# Bounds from the two-particle reduced Hamiltonian: 8 electrons in 6 orbitals of dicarbon monoxide with its C2–O bond stretched to 1.90 Å

Dicarbon monoxide (C₂O, SMILES [C]=C=O, with its heavy atoms numbered from the left), with its C2–O bond stretched from 1.16 to 1.90 Å. It lies along z. Bond lengths in Å: C1–C2 1.32. We keep 8 electrons in 6 localized ROHF/6-31G* orbitals of the triplet, and freeze the other 12. Filled in the mean field: 1 = σ(C1–C2), 2 = px(O), 3 = py(O). Half filled: 4 = πx(C1–C2), 5 = πy(C1–C2). Empty: 6 = σ*(C1–C2).

H = Σ h_pq E_pq + ½ Σ (pq|rs) (E_pq E_rs − δ_qr E_ps), where E_pq = a†_p↑ a_q↑ + a†_p↓ a_q↓. It is defined by these rounded integrals, in units of 10 millihartree, with h_pq = h_qp and (pq|rs) = (qp|rs) = (rs|pq). Any others are zero.
h11 = −374, h22 = −344, h33 = −344, h44 = −285, h55 = −285, h66 = −231, h16 = 12, h24 = 5, h35 = 5
(11|11) = 80, (11|22) = 21, (11|33) = 21, (11|44) = 55, (11|55) = 55, (11|66) = 69, (22|22) = 76, (22|33) = 68, (22|44) = 22, (22|55) = 22, (22|66) = 22, (33|33) = 76, (33|44) = 22, (33|55) = 22, (33|66) = 22, (44|44) = 48, (44|55) = 44, (44|66) = 52, (55|55) = 48, (55|66) = 52, (66|66) = 66
(14|14) = 7, (15|15) = 7, (16|16) = 14, (23|23) = 4, (24|24) = 1, (35|35) = 1, (45|45) = 2, (46|46) = 3, (56|56) = 3
(11|16) = −1, (11|24) = 4, (11|35) = 4, (22|16) = −3, (22|24) = −7, (22|35) = −6, (33|16) = −3, (33|24) = −6, (33|35) = −7, (44|24) = 3, (44|35) = 3, (55|24) = 3, (55|35) = 3, (66|24) = 3, (66|35) = 3
(12|14) = 1, (13|15) = 1, (24|35) = 1

Proved bounds are rounded outwards, and the gaps between them come from the printed numbers. Means, estimates and other approximate numbers below are rounded one at a time, so a list of them can miss its exact total in the last digit, and one that shows as zero may just be small. The bounds and gains that are used to compare choices come from unrounded coefficients, so a proof with rounded ones can differ from them. Choices that are combined are tuned again together, so their gains do not simply add.

The aim is to bound the lowest energy E of 8 electrons from below, with a proof that diagonalizes only a two-particle matrix.

## A trial state

H is small enough to diagonalize numerically, so we use the ground state and its energy to choose a short trial state, allowing up to nine configurations and 36 determinants in all. For an upper bound, mix these configurations, where |222↑↑0⟩ means a†_1↑ a†_1↓ a†_2↑ a†_2↓ a†_3↑ a†_3↓ a†_4↑ a†_5↑ acting on the vacuum, and so on:
φ1 = |222↑↑0⟩
φ2 = |022↑↑2⟩
The determinant |222↑↑0⟩ has the energy −2·374 − 2·344 − 2·344 − 285 − 285 + 80 + 76 + 76 + 4·21 + 4·21 + 2·55 + 2·55 + 4·68 + 2·22 + 2·22 + 2·22 + 2·22 + 44 − 7 − 7 − 2·4 − 1 − 1 − 2 = −1608. By the Slater–Condon rules, the lower triangle of ⟨φi|H + 1608|φj⟩ is
φ1: 0
φ2: 14, 276
Take ψ = 20 φ1 − φ2. Then ⟨ψ|H + 1608|ψ⟩ = −284 and ⟨ψ|ψ⟩ = 401, so E ≤ −1608 − 284/401 ≤ −1608.70.

## Putting every pair in the lowest pair state

Each of N particles belongs to N − 1 pairs, so H is the sum over all pairs of M/(N − 1), where M = h(1) + h(2) + (N − 1) v(1, 2) is Coleman's reduced Hamiltonian for two particles, and v is the repulsion. If M's lowest eigenvalue is m, then M − m is a sum of projectors on pair states, each of which contributes the square of an operator that removes a pair. There are N(N − 1)/2 pairs, so E ≥ N m/2.

Write s12 for the singlet pair state of orbitals 1 and 2, t12 for their triplets, and so on. The diagonal of M is 2 h_pp + (N − 1)(pp|pp) for s_pp, and h_pp + h_qq + (N − 1)((pp|qq) ± (pq|pq)) for s_pq and t_pq. All eigenvalues below include the off-diagonal elements too, and were bounded in exact arithmetic.

With N = 8 electrons, the diagonal is
s11 −188, s12 −571, s13 −571, s14 −225, s15 −225, s16 −24, s22 −156, s23 −184, s24 −468, s25 −475, s26 −421, s33 −156, s34 −475, s35 −468, s36 −421, s44 −234, s45 −248, s46 −131, s55 −234, s56 −131, s66 0
t12 −571, t13 −571, t14 −323, t15 −323, t16 −220, t23 −240, t24 −482, t25 −475, t26 −421, t34 −475, t35 −482, t36 −421, t45 −276, t46 −173, t56 −173
Its lowest singlet and triplet eigenvalues are at least −576.08 and −574.22, so E ≥ −4·576.08 = −2304.32.

The same can be done with the 4 holes. The completely filled state has the energy −1140. Holes repel each other as electrons do, and their one-particle matrix is minus the Fock matrix of that state, h′_pq = −h_pq − Σ_r (2 (pq|rr) − (pr|rq)):
h′11 = −120, h′22 = −37, h′33 = −37, h′44 = −140, h′55 = −140, h′66 = −249, h′16 = 1, h′24 = −8, h′35 = −8

With N = 4 holes, the diagonal is
s11 0, s12 −94, s13 −94, s14 −74, s15 −74, s16 −120, s22 154, s23 142, s24 −108, s25 −111, s26 −220, s33 154, s34 −111, s35 −108, s36 −220, s44 −136, s45 −142, s46 −224, s55 −136, s56 −224, s66 −300
t12 −94, t13 −94, t14 −116, t15 −116, t16 −204, t23 118, t24 −114, t25 −111, t26 −220, t34 −111, t35 −114, t36 −220, t45 −154, t46 −242, t56 −242
Its lowest singlet and triplet eigenvalues are at least −306.22 and −242.06, so E ≥ −1140 − 2·306.22 = −1752.44.

Holes do better, so go on with holes. The bound is still about 143.7 below the upper bound.

## Limits on how the pairs can be distributed

From now on let s12 and t12 also stand for the mean numbers of hole pairs in those states, and n1 for the mean number of holes in orbital 1. Counting pairs gives 3 n1 = 2 s11 + Σ_q (s1q + t1q), over q ≠ 1. The bound lets all 6 pairs sit in one state, which fermions can't do. None of these quantities can be negative:
- 3 − Σ s, summed over all singlet states, which is half the excess of the total spin squared over its least value.
- 1 − n_p + s_pp, 2 − n_p − n_q + 2 s_pq and 6 − 3 n_p − 3 n_q + 2 t_pq, from squaring the operators that add a pair of holes (the D condition).
- n_p − 2 s_pp, n_p + s_pq − t_pq and 3 n_p − 3 s_pq − t_pq, from squaring the operators that flip a spin in p, or move a particle from p to q without or with a spin matrix (the G condition).
Subtracting any positive multiples of them from H only lowers it, and changes only the diagonal of M and a constant. Subtracting x s_pq or x t_pq lowers that element by 3x, and subtracting x n_p lowers each element by x for each of its particles in p.

Optimizing all 103 quantities together shows that they could raise the bound to about −1611.15 (computed, not proved), and we look for a short proof that comes close to that. We add a few quantities at a time, and stop when the rest would close little of the gap to the upper bound.

## Round 1

The bound so far would be reached by about these numbers of pairs, after sharing out any under 0.1 among the rest:
s11 = 0.1, s66 = 5.9
They imply n ≈ (0.07, 0.00, 0.00, 0.00, 0.00, 3.93), against (0.00, 0.00, 0.00, 1.00, 1.00, 2.00) in ψ. That puts more than two holes in orbital 6. By itself a quantity can help only if it is negative for these numbers, and it can be used most heavily if it is nearly zero in ψ. Each table has a selection of the quantities not yet subtracted. Of those that are clearly negative, it has up to seven that are most negative compared with their effect on M, and any with Σ s. Of those that are clearly positive, it has the one that is smallest in ψ. The last column is what each quantity would add alone, with the best multiples (computed, not proved).

| quantity | for these numbers | in ψ | gain |
| --- | --- | --- | --- |
| 3 − Σ s | −3.00 | 1.00 | 64.2 |
| 1 − n4 + s44 | 1.00 | 0.00 | 0.0 |
| n6 − 2 s66 | −7.87 | 0.00 | 102.2 |
| 6 − 3 n1 − 3 n6 + 2 t16 | −6.00 | 0.00 | 101.6 |
| 6 − 3 n2 − 3 n6 + 2 t26 | −5.80 | 0.01 | 83.4 |
| 6 − 3 n3 − 3 n6 + 2 t36 | −5.80 | 0.01 | 83.4 |
| 6 − 3 n4 − 3 n6 + 2 t46 | −5.80 | 0.01 | 62.7 |
| 6 − 3 n5 − 3 n6 + 2 t56 | −5.80 | 0.01 | 62.7 |

Optimizing these together, and leaving out those that add little, leads us to subtract
13.5(6 − 3 n1 − 3 n6 + 2 t16) + 7.8(6 − 3 n2 − 3 n6 + 2 t26)

This leaves the constant 127.8 to pay, and the diagonal of M becomes
s11 81, s12 −30.1, s13 −53.5, s14 −33.5, s15 −33.5, s16 −15.6, s22 200.8, s23 165.4, s24 −84.6, s25 −87.6, s26 −132.7, s33 154, s34 −111, s35 −108, s36 −156.1, s44 −136, s45 −142, s46 −160.1, s55 −136, s56 −160.1, s66 −172.2
t12 −30.1, t13 −53.5, t14 −75.5, t15 −75.5, t16 −180.6, t23 141.4, t24 −90.6, t25 −87.6, t26 −179.5, t34 −111, t35 −114, t36 −156.1, t45 −154, t46 −178.1, t56 −178.1
Its lowest singlet and triplet eigenvalues are at least −180.34 and −180.6, so E ≥ −1140 − 2·180.6 − 127.8 = −1629.

## Round 2

The bound so far would be reached by about these numbers of pairs, after sharing out any under 0.1 among the rest:
s66 = 1.92, t16 = 1.91, t26 = 1.83, t46 = 0.34
They imply n ≈ (0.64, 0.61, 0.00, 0.11, 0.00, 2.64).

| quantity | for these numbers | in ψ | gain |
| --- | --- | --- | --- |
| n1 − 2 s11 | 0.64 | 0.00 | 0.0 |
| n6 − 2 s66 | −1.20 | 0.00 | 0.9 |
| 2 − n1 − n6 + 2 s16 | −1.28 | 0.00 | 4.6 |
| n1 + s16 − t16 | −1.27 | 0.00 | 4.5 |
| 2 − n2 − n6 + 2 s26 | −1.25 | 0.00 | 4.4 |
| n2 + s26 − t26 | −1.22 | 0.00 | 4.5 |
| 6 − 3 n3 − 3 n6 + 2 t36 | −1.92 | 0.01 | 4.4 |
| 6 − 3 n5 − 3 n6 + 2 t56 | −1.92 | 0.01 | 1.1 |

Optimizing these together with the ones subtracted earlier, and leaving out those that add little, leads us to subtract, in all,
13.9(2 − n1 − n6 + 2 s16) + 17.3(6 − 3 n1 − 3 n6 + 2 t16)

This leaves the constant 131.6 to pay, and the diagonal of M becomes
s11 131.6, s12 −28.2, s13 −28.2, s14 −8.2, s15 −8.2, s16 −71.8, s22 154, s23 142, s24 −108, s25 −111, s26 −154.2, s33 154, s34 −111, s35 −108, s36 −154.2, s44 −136, s45 −142, s46 −158.2, s55 −136, s56 −158.2, s66 −168.4
t12 −28.2, t13 −28.2, t14 −50.2, t15 −50.2, t16 −176.2, t23 118, t24 −114, t25 −111, t26 −154.2, t34 −111, t35 −114, t36 −154.2, t45 −154, t46 −176.2, t56 −176.2
Its lowest singlet and triplet eigenvalues are at least −175.94 and −176.26, so E ≥ −1140 − 2·176.26 − 131.6 = −1624.12.

## Round 3

This round allows every quantity subtracted earlier, including any since left out. With those, the best bound would be reached by about these numbers of pairs, after sharing out any under 0.1 among the rest:
t46 = 2.39, t56 = 3.61
They imply n ≈ (0.00, 0.00, 0.00, 0.80, 1.20, 2.00).

| quantity | for these numbers | in ψ | gain |
| --- | --- | --- | --- |
| 1 − n4 + s44 | 0.20 | 0.00 | 0.0 |
| 1 − n5 + s55 | −0.20 | 0.00 | 0.0 |
| 1 − n6 + s66 | −1.00 | 0.00 | 6.9 |
| 2 − n4 − n6 + 2 s46 | −0.80 | 0.00 | 0.0 |
| n4 + s46 − t46 | −1.59 | 0.00 | 0.0 |
| 2 − n5 − n6 + 2 s56 | −1.20 | 0.00 | 0.0 |
| n5 + s56 − t56 | −2.41 | 0.00 | 0.0 |
| n6 + s56 − t56 | −1.61 | 1.00 | 0.0 |

Optimizing these together with the ones subtracted earlier, and leaving out those that add little, leads us to subtract, in all,
0.9(1 − n6 + s66) + 21.7(2 − n1 − n6 + 2 s16) + 17.8(6 − 3 n1 − 3 n6 + 2 t16) + 3(n4 + s46 − t46) + 3(n5 + s56 − t56)

This leaves the constant 151.1 to pay, and the diagonal of M becomes
s11 150.2, s12 −18.9, s13 −18.9, s14 −1.9, s15 −1.9, s16 −99.1, s22 154, s23 142, s24 −111, s25 −114, s26 −144, s33 154, s34 −114, s35 −111, s36 −144, s44 −142, s45 −148, s46 −160, s55 −142, s56 −160, s66 −150.7
t12 −18.9, t13 −18.9, t14 −43.9, t15 −43.9, t16 −159.7, t23 118, t24 −117, t25 −114, t26 −144, t34 −114, t35 −117, t36 −144, t45 −160, t46 −160, t56 −160
Its lowest singlet and triplet eigenvalues are at least −160.08 and −160.11, so E ≥ −1140 − 2·160.11 − 151.1 = −1611.32.

## Where the slack is

As we saw, all the quantities together give about −1611.15. They only change the diagonal of M. The full D, Q and G conditions, whose squares also mix different orbitals, would give about −1608.87 with the same limit on the spin (both computed, not proved).

The lower bound is at most 2.62 below the upper bound. Evaluating each nonnegative part in ψ shows where that slack lies.

| part | slack |
| --- | --- |
| 0.9(1 − n6 + s66) | 0.00 |
| 21.7(2 − n1 − n6 + 2 s16) | 0.00 |
| 17.8(6 − 3 n1 − 3 n6 + 2 t16) | 0.00 |
| 3(n4 + s46 − t46) | 0.01 |
| 3(n5 + s56 − t56) | 0.01 |
| the pairs above the lowest eigenvalue of M | 2.59 |
| rounding of the total and of the rows above | 0.01 |

## Result

So −1611.32 ≤ E ≤ −1608.70 is proved for this Hamiltonian. The window is 2.62 wide (about 26 millihartree). Diagonalizing in floating point gives E ≈ −1608.82, which isn't part of the proof.

# The same method for 5 electrons in 6 orbitals of NaS at 2.19 Å

NaS, with its nuclei 2.19 Å apart along z. We keep 5 electrons in 6 localized ROHF/cc-pVDZ orbitals of the doublet, and freeze the other 22. Filled in the mean field: 1 = px(S), 2 = σ(Na–S). Half filled: 3 = py(S). Empty: 4 = σ*(Na–S), 5 = sp(Na), 6 = py(Na).

H = Σ h_pq E_pq + ½ Σ (pq|rs) (E_pq E_rs − δ_qr E_ps), where E_pq = a†_p↑ a_q↑ + a†_p↓ a_q↓. It is defined by these rounded integrals, in units of 10 millihartree, with h_pq = h_qp and (pq|rs) = (qp|rs) = (rs|pq). Any others are zero.
h11 = −191, h22 = −245, h33 = −193, h44 = −105, h55 = −71, h66 = −77, h24 = 24, h25 = 7, h36 = 15, h45 = −8
(11|11) = 44, (11|22) = 44, (11|33) = 39, (11|44) = 24, (11|55) = 14, (11|66) = 16, (22|22) = 55, (22|33) = 44, (22|44) = 26, (22|55) = 15, (22|66) = 18, (33|33) = 45, (33|44) = 24, (33|55) = 14, (33|66) = 17, (44|44) = 19, (44|55) = 15, (44|66) = 16, (55|55) = 22, (55|66) = 16, (66|66) = 17
(12|12) = 8, (13|13) = 2, (14|14) = 1, (23|23) = 8, (24|24) = 3, (34|34) = 1, (36|36) = 1, (45|45) = 1, (46|46) = 2, (56|56) = 2
(11|24) = −5, (11|25) = −1, (11|36) = −4, (11|45) = 1, (22|24) = −8, (22|25) = −3, (22|36) = −4, (22|45) = 2, (33|24) = −6, (33|25) = −1, (33|36) = −5, (33|45) = 1, (44|24) = −1, (44|25) = −1, (44|36) = −1, (44|45) = 1, (55|45) = 2, (66|45) = 2
(23|26) = −1, (23|46) = 2, (24|25) = 1, (24|36) = 1, (34|46) = 1, (46|56) = 1

The aim is to bound the lowest energy E of 5 electrons from below, with a proof that diagonalizes only a two-particle matrix.

## A trial state

H is small enough to diagonalize numerically, so we use the ground state and its energy to choose a short trial state, allowing up to nine configurations and 36 determinants in all. For an upper bound, mix these configurations, where |↑2↑00↓⟩ means a†_1↑ a†_2↑ a†_2↓ a†_3↑ a†_6↓ acting on the vacuum, and so on:
φ1 = |↑22000⟩
φ2 = |↑2↑00↓⟩ − |↑2↓00↑⟩
φ3 = |↑02200⟩
The determinant |↑22000⟩ has the energy −191 − 2·245 − 2·193 + 55 + 45 + 2·44 + 2·39 + 4·44 − 8 − 2 − 2·8 = −651. By the Slater–Condon rules, the lower triangle of ⟨φi|H + 651|φj⟩ is
φ1: 0
φ2: −2, 46
φ3: 3, 0, 145
Take ψ = 50 φ1 + 2 φ2 − φ3. Then ⟨ψ|H + 651|ψ⟩ = −371 and ⟨ψ|ψ⟩ = 2509, so E ≤ −651 − 371/2509 ≤ −651.14.

## Putting every pair in the lowest pair state

All eigenvalues below include the off-diagonal elements too, and were bounded in exact arithmetic.

With N = 5 electrons, the diagonal is
s11 −206, s12 −228, s13 −220, s14 −196, s15 −206, s16 −204, s22 −270, s23 −230, s24 −234, s25 −256, s26 −250, s33 −206, s34 −198, s35 −208, s36 −198, s44 −134, s45 −112, s46 −110, s55 −54, s56 −76, s66 −86
t12 −292, t13 −236, t14 −204, t15 −206, t16 −204, t23 −294, t24 −258, t25 −256, t26 −250, t34 −206, t35 −208, t36 −206, t45 −120, t46 −126, t56 −92
Its lowest singlet and triplet eigenvalues are at least −296.07 and −294.35, so E ≥ −2.5·296.07 = −740.175.

The same can be done with the 7 holes. The completely filled state has the energy −252. Holes repel each other as electrons do, and their one-particle matrix is minus the Fock matrix of that state, h′_pq = −h_pq − Σ_r (2 (pq|rr) − (pr|rq)):
h′11 = −116, h′22 = −85, h′33 = −116, h′44 = −116, h′55 = −96, h′66 = −101, h′24 = 7, h′25 = 2, h′36 = 8, h′45 = −5

With N = 7 holes, the diagonal is
s11 32, s12 111, s13 14, s14 −82, s15 −128, s16 −121, s22 160, s23 111, s24 −27, s25 −91, s26 −78, s33 38, s34 −82, s35 −128, s36 −109, s44 −118, s45 −116, s46 −109, s55 −60, s56 −89, s66 −100
t12 15, t13 −10, t14 −94, t15 −128, t16 −121, t23 15, t24 −63, t25 −91, t26 −78, t34 −94, t35 −128, t36 −121, t45 −128, t46 −133, t56 −113
Its lowest singlet and triplet eigenvalues are at least −130.06 and −134.35, so E ≥ −252 − 3.5·134.35 = −722.225.

Holes do better, so go on with holes. The bound is still about 71.1 below the upper bound.

## Limits on how the pairs can be distributed

From now on let s12 and t12 also stand for the mean numbers of hole pairs in those states, and n1 for the mean number of holes in orbital 1. Counting pairs gives 6 n1 = 2 s11 + Σ_q (s1q + t1q), over q ≠ 1. The bound lets all 21 pairs sit in one state, which fermions can't do. None of these quantities can be negative:
- 7.5 − Σ s, summed over all singlet states, which is half the excess of the total spin squared over its least value.
- 1 − n_p + s_pp, 2 − n_p − n_q + 2 s_pq and 6 − 3 n_p − 3 n_q + 2 t_pq, from squaring the operators that add a pair of holes (the D condition).
- n_p − 2 s_pp, n_p + s_pq − t_pq and 3 n_p − 3 s_pq − t_pq, from squaring the operators that flip a spin in p, or move a particle from p to q without or with a spin matrix (the G condition).
Subtracting x s_pq or x t_pq lowers that element by 6x, and subtracting x n_p lowers each element by x for each of its particles in p.

Optimizing all 103 quantities together shows that they could raise the bound to about −682.57 (computed, not proved), and we look for a short proof that comes close to that.

## Round 1

The bound so far would be reached by about these numbers of pairs, after sharing out any under 0.1 among the rest:
t26 = 0.32, t46 = 20.68
They imply n ≈ (0.00, 0.05, 0.00, 3.45, 0.00, 3.50), against (1.00, 0.00, 0.00, 2.00, 2.00, 2.00) in ψ. That puts more than two holes in orbitals 4 and 6. The last column is what each quantity would add alone, with the best multiples (computed, not proved).

| quantity | for these numbers | in ψ | gain |
| --- | --- | --- | --- |
| 7.5 − Σ s | 7.50 | 0.00 | 0.0 |
| 6 − 3 n1 − 3 n4 + 2 t14 | −4.34 | 0.00 | 3.7 |
| 6 − 3 n1 − 3 n6 + 2 t16 | −4.50 | 0.00 | 4.6 |
| 6 − 3 n2 − 3 n4 + 2 t24 | −4.50 | 0.00 | 3.8 |
| 6 − 3 n3 − 3 n6 + 2 t36 | −4.50 | 0.00 | 5.4 |
| n4 + s46 − t46 | −17.23 | 0.00 | 9.7 |
| n6 + s46 − t46 | −17.18 | 0.00 | 9.3 |
| 6 − 3 n5 − 3 n6 + 2 t56 | −4.50 | 0.00 | 4.5 |

Optimizing these together, and leaving out those that add little, leads us to subtract
0.6(6 − 3 n3 − 3 n6 + 2 t36) + 0.7(n6 + s46 − t46)

This leaves the constant 3.6 to pay, and the diagonal of M becomes
s11 32, s12 111, s13 15.8, s14 −82, s15 −128, s16 −119.9, s22 160, s23 112.8, s24 −27, s25 −91, s26 −76.9, s33 41.6, s34 −80.2, s35 −126.2, s36 −106.1, s44 −118, s45 −116, s46 −112.1, s55 −60, s56 −87.9, s66 −97.8
t12 15, t13 −8.2, t14 −94, t15 −128, t16 −119.9, t23 16.8, t24 −63, t25 −91, t26 −76.9, t34 −92.2, t35 −126.2, t36 −125.3, t45 −128, t46 −127.7, t56 −111.9
Its lowest singlet and triplet eigenvalues are at least −128.49 and −129.91, so E ≥ −252 − 3.5·129.91 − 3.6 = −710.285.

## Round 2

The bound so far would be reached by about these numbers of pairs, after sharing out any under 0.1 among the rest:
t25 = 0.2, t35 = 10.78, t36 = 0.78, t45 = 6.4, t46 = 0.61, t56 = 2.23
They imply n ≈ (0.00, 0.03, 1.93, 1.17, 3.27, 0.60).

| quantity | for these numbers | in ψ | gain |
| --- | --- | --- | --- |
| 7.5 − Σ s | 7.50 | 0.00 | 0.0 |
| 1 − n5 + s55 | −2.27 | 0.00 | 7.0 |
| 6 − 3 n1 − 3 n5 + 2 t15 | −3.81 | 0.00 | 0.7 |
| 6 − 3 n2 − 3 n5 + 2 t25 | −3.51 | 0.00 | 3.6 |
| 6 − 3 n3 − 3 n4 + 2 t34 | −3.29 | 0.00 | 1.8 |
| n3 + s35 − t35 | −8.85 | 0.00 | 1.2 |
| n5 + s35 − t35 | −7.51 | 2.00 | 1.0 |
| n4 + s45 − t45 | −5.23 | 0.00 | 0.8 |

Optimizing these together with the ones subtracted earlier, and leaving out those that add little, leads us to subtract, in all,
4.7(1 − n5 + s55) + 1.1(6 − 3 n3 − 3 n4 + 2 t34) + 0.3(6 − 3 n3 − 3 n6 + 2 t36) + 1.4(n6 + s46 − t46)

This leaves the constant 13.1 to pay, and the diagonal of M becomes
s11 32, s12 111, s13 18.2, s14 −78.7, s15 −123.3, s16 −121.5, s22 160, s23 115.2, s24 −23.7, s25 −86.3, s26 −78.5, s33 46.4, s34 −74.5, s35 −119.1, s36 −105.3, s44 −111.4, s45 −108, s46 −114.6, s55 −78.8, s56 −84.8, s66 −101
t12 15, t13 −5.8, t14 −90.7, t15 −123.3, t16 −121.5, t23 19.2, t24 −59.7, t25 −86.3, t26 −78.5, t34 −99.7, t35 −119.1, t36 −120.9, t45 −120, t46 −121.8, t56 −108.8
Its lowest singlet and triplet eigenvalues are at least −123.61 and −123.68, so E ≥ −252 − 3.5·123.68 − 13.1 = −697.98.

## Round 3

The bound so far would be reached by about these numbers of pairs, after sharing out any under 0.1 among the rest:
s35 = 0.68, s46 = 0.83, s56 = 0.22, t13 = 0.14, t16 = 7.49, t24 = 0.12, t35 = 3.57, t36 = 2.86, t45 = 0.34, t46 = 3.53, t56 = 1.22
They imply n ≈ (1.27, 0.02, 1.21, 0.80, 1.01, 2.69).

| quantity | for these numbers | in ψ | gain |
| --- | --- | --- | --- |
| 7.5 − Σ s | 5.77 | 0.00 | 0.0 |
| 1 − n6 + s66 | −1.69 | 0.00 | 0.8 |
| n1 + s16 − t16 | −6.22 | 0.00 | 0.2 |
| n6 + s16 − t16 | −4.80 | 1.00 | 0.1 |
| 6 − 3 n2 − 3 n6 + 2 t26 | −2.14 | 0.01 | 1.3 |
| n5 + s35 − t35 | −1.89 | 2.00 | 0.1 |
| n4 + s46 − t46 | −1.90 | 0.00 | 1.9 |
| 6 − 3 n5 − 3 n6 + 2 t56 | −2.65 | 0.00 | 1.1 |

Optimizing these together with the ones subtracted earlier, and leaving out those that add little, leads us to subtract, in all,
1.3(7.5 − Σ s) + 11.2(1 − n5 + s55) + 1.8(1 − n6 + s66) + 0.7(n1 + s16 − t16) + 1.5(6 − 3 n3 − 3 n4 + 2 t34) + 0.5(n5 + s35 − t35) + 2.3(n4 + s46 − t46) + (6 − 3 n5 − 3 n6 + 2 t56)

This leaves the constant 37.75 to pay, and the diagonal of M becomes
s11 38.4, s12 118.1, s13 25.6, s14 −72.7, s15 −107.2, s16 −113.3, s22 167.8, s23 123.3, s24 −17, s25 −69.5, s26 −65.4, s33 54.8, s34 −67.5, s35 −105, s36 −91.9, s44 −105.8, s45 −92.3, s46 −108, s55 −92, s56 −62.7, s66 −93.4
t12 14.3, t13 −6.2, t14 −92.5, t15 −115, t16 −112.7, t23 19.5, t24 −60.8, t25 −77.3, t26 −73.2, t34 −105.3, t35 −106.8, t36 −111.7, t45 −112.1, t46 −112.2, t56 −106.5
Its lowest singlet and triplet eigenvalues are at least −115.12 and −115.15, so E ≥ −252 − 3.5·115.15 − 37.75 = −692.775.

## Round 4

This round allows every quantity subtracted earlier, including any since left out. With those, the best bound would be reached by about these numbers of pairs, after sharing out any under 0.1 among the rest:
s16 = 1.86, s36 = 0.15, s44 = 4.31, s45 = 0.17, s66 = 1.02, t15 = 3, t16 = 3.22, t34 = 0.89, t35 = 1.05, t36 = 1.32, t45 = 0.4, t46 = 2.03, t56 = 1.58
They imply n ≈ (1.35, 0.00, 0.57, 2.02, 1.03, 2.03).

| quantity | for these numbers | in ψ | gain |
| --- | --- | --- | --- |
| n4 − 2 s44 | −6.60 | 0.00 | 2.4 |
| n5 − 2 s55 | 1.03 | 0.00 | 0.0 |
| 6 − 3 n1 − 3 n4 + 2 t14 | −4.10 | 0.00 | 1.5 |
| n1 + s15 − t15 | −1.65 | 0.00 | 0.2 |
| n5 + s15 − t15 | −1.97 | 1.00 | 0.3 |
| 3 n1 − 3 s16 − t16 | −4.76 | 0.00 | 1.0 |
| 6 − 3 n4 − 3 n5 + 2 t45 | −2.36 | 0.00 | 0.2 |
| 6 − 3 n4 − 3 n6 + 2 t46 | −2.10 | 0.00 | 0.7 |

Optimizing these together with the ones subtracted earlier, and leaving out those that add little, leads us to subtract, in all,
0.4(n4 − 2 s44) + 10(1 − n5 + s55) + 1.3(1 − n6 + s66) + 0.5(3 n1 − 3 s16 − t16) + 1.8(6 − 3 n3 − 3 n4 + 2 t34) + 0.3(n5 + s35 − t35) + 0.4(6 − 3 n3 − 3 n6 + 2 t36) + 0.2(6 − 3 n4 − 3 n5 + 2 t45) + 1.7(n4 + s46 − t46) + 1.4(6 − 3 n5 − 3 n6 + 2 t56)

This leaves the constant 34.1 to pay, and the diagonal of M becomes
s11 29, s12 109.5, s13 19.1, s14 −79.6, s15 −115, s16 −106.8, s22 160, s23 117.6, s24 −23.1, s25 −76.5, s26 −71.3, s33 51.2, s34 −71.5, s35 −108.7, s36 −95.7, s44 −105.4, s45 −97.6, s46 −108.6, s55 −91, s56 −67.8, s66 −94.4
t12 13.5, t13 −4.9, t14 −91.6, t15 −115, t16 −112.8, t23 21.6, t24 −59.1, t25 −76.5, t26 −71.3, t34 −105.1, t35 −105.1, t36 −112.5, t45 −112, t46 −112.2, t56 −108.6
Its lowest singlet and triplet eigenvalues are at least −115.42 and −115.42, so E ≥ −252 − 3.5·115.42 − 34.1 = −690.07.

## Round 5

This round allows every quantity subtracted earlier, including any since left out. With those, the best bound would be reached by about these numbers of pairs, after sharing out any under 0.1 among the rest:
s35 = 0.42, s36 = 1.19, s44 = 0.93, s45 = 0.21, s46 = 1.83, s55 = 0.14, s56 = 0.24, s66 = 1.63, t24 = 0.2, t34 = 1.81, t35 = 1.57, t36 = 2.99, t45 = 1.48, t46 = 3.7, t56 = 2.66
They imply n ≈ (0.00, 0.03, 1.33, 1.85, 1.14, 2.65).

| quantity | for these numbers | in ψ | gain |
| --- | --- | --- | --- |
| 1 − n1 + s11 | 1.00 | 0.00 | 0.0 |
| 6 − 3 n1 − 3 n6 + 2 t16 | −1.94 | 0.00 | 1.3 |
| 6 − 3 n2 − 3 n6 + 2 t26 | −2.04 | 0.01 | 1.5 |
| 2 − n3 − n4 + 2 s34 | −1.18 | 0.00 | 0.5 |
| 3 n3 − 3 s36 − t36 | −2.57 | 0.00 | 0.2 |
| 3 n4 − 3 s46 − t46 | −3.65 | 0.01 | 0.6 |
| 2 − n5 − n6 + 2 s56 | −1.31 | 0.00 | 3.2 |
| n5 + s56 − t56 | −1.28 | 0.00 | 4.5 |

Optimizing these together with the ones subtracted earlier, and leaving out those that add little, leads us to subtract, in all,
2.7(n4 − 2 s44) + 14.8(1 − n5 + s55) + 5.7(1 − n6 + s66) + 0.9(6 − 3 n2 − 3 n6 + 2 t26) + 0.6(6 − 3 n3 − 3 n6 + 2 t36) + 1.3(n4 + s46 − t46) + 0.4(3 n4 − 3 s46 − t46) + 4(2 − n5 − n6 + 2 s56) + 3.2(6 − 3 n5 − 3 n6 + 2 t56)

This leaves the constant 56.7 to pay, and the diagonal of M becomes
s11 32, s12 113.7, s13 15.8, s14 −87.2, s15 −99.6, s16 −97.2, s22 165.4, s23 115.5, s24 −29.5, s25 −59.9, s26 −51.5, s33 41.6, s34 −85.4, s35 −97.8, s36 −83.4, s44 −96, s45 −92.8, s46 −91, s55 −92, s56 −84.8, s66 −86.6
t12 17.7, t13 −8.2, t14 −99.2, t15 −99.6, t16 −97.2, t23 19.5, t24 −65.5, t25 −59.9, t26 −62.3, t34 −97.4, t35 −97.8, t36 −102.6, t45 −104.8, t46 −104.2, t56 −99.2
Its lowest singlet and triplet eigenvalues are at least −107.19 and −107.24, so E ≥ −252 − 3.5·107.24 − 56.7 = −684.04.

## Where the slack is

As we saw, all the quantities together give about −682.57. They only change the diagonal of M. The full D, Q and G conditions, whose squares also mix different orbitals, would give about −651.36 with the same limit on the spin (both computed, not proved).

The lower bound is at most 32.90 below the upper bound.

| part | slack |
| --- | --- |
| 2.7(n4 − 2 s44) | 0.00 |
| 14.8(1 − n5 + s55) | 0.00 |
| 5.7(1 − n6 + s66) | 0.00 |
| 0.9(6 − 3 n2 − 3 n6 + 2 t26) | 0.01 |
| 0.6(6 − 3 n3 − 3 n6 + 2 t36) | 0.00 |
| 1.3(n4 + s46 − t46) | 0.00 |
| 0.4(3 n4 − 3 s46 − t46) | 0.00 |
| 4(2 − n5 − n6 + 2 s56) | 0.00 |
| 3.2(6 − 3 n5 − 3 n6 + 2 t56) | 0.00 |
| the pairs above the lowest eigenvalue of M | 32.88 |
| rounding of the total and of the rows above | 0.01 |

## Result

So −684.04 ≤ E ≤ −651.14 is proved for this Hamiltonian. The window is 32.90 wide (about 329 millihartree). Diagonalizing in floating point gives E ≈ −651.34, which isn't part of the proof.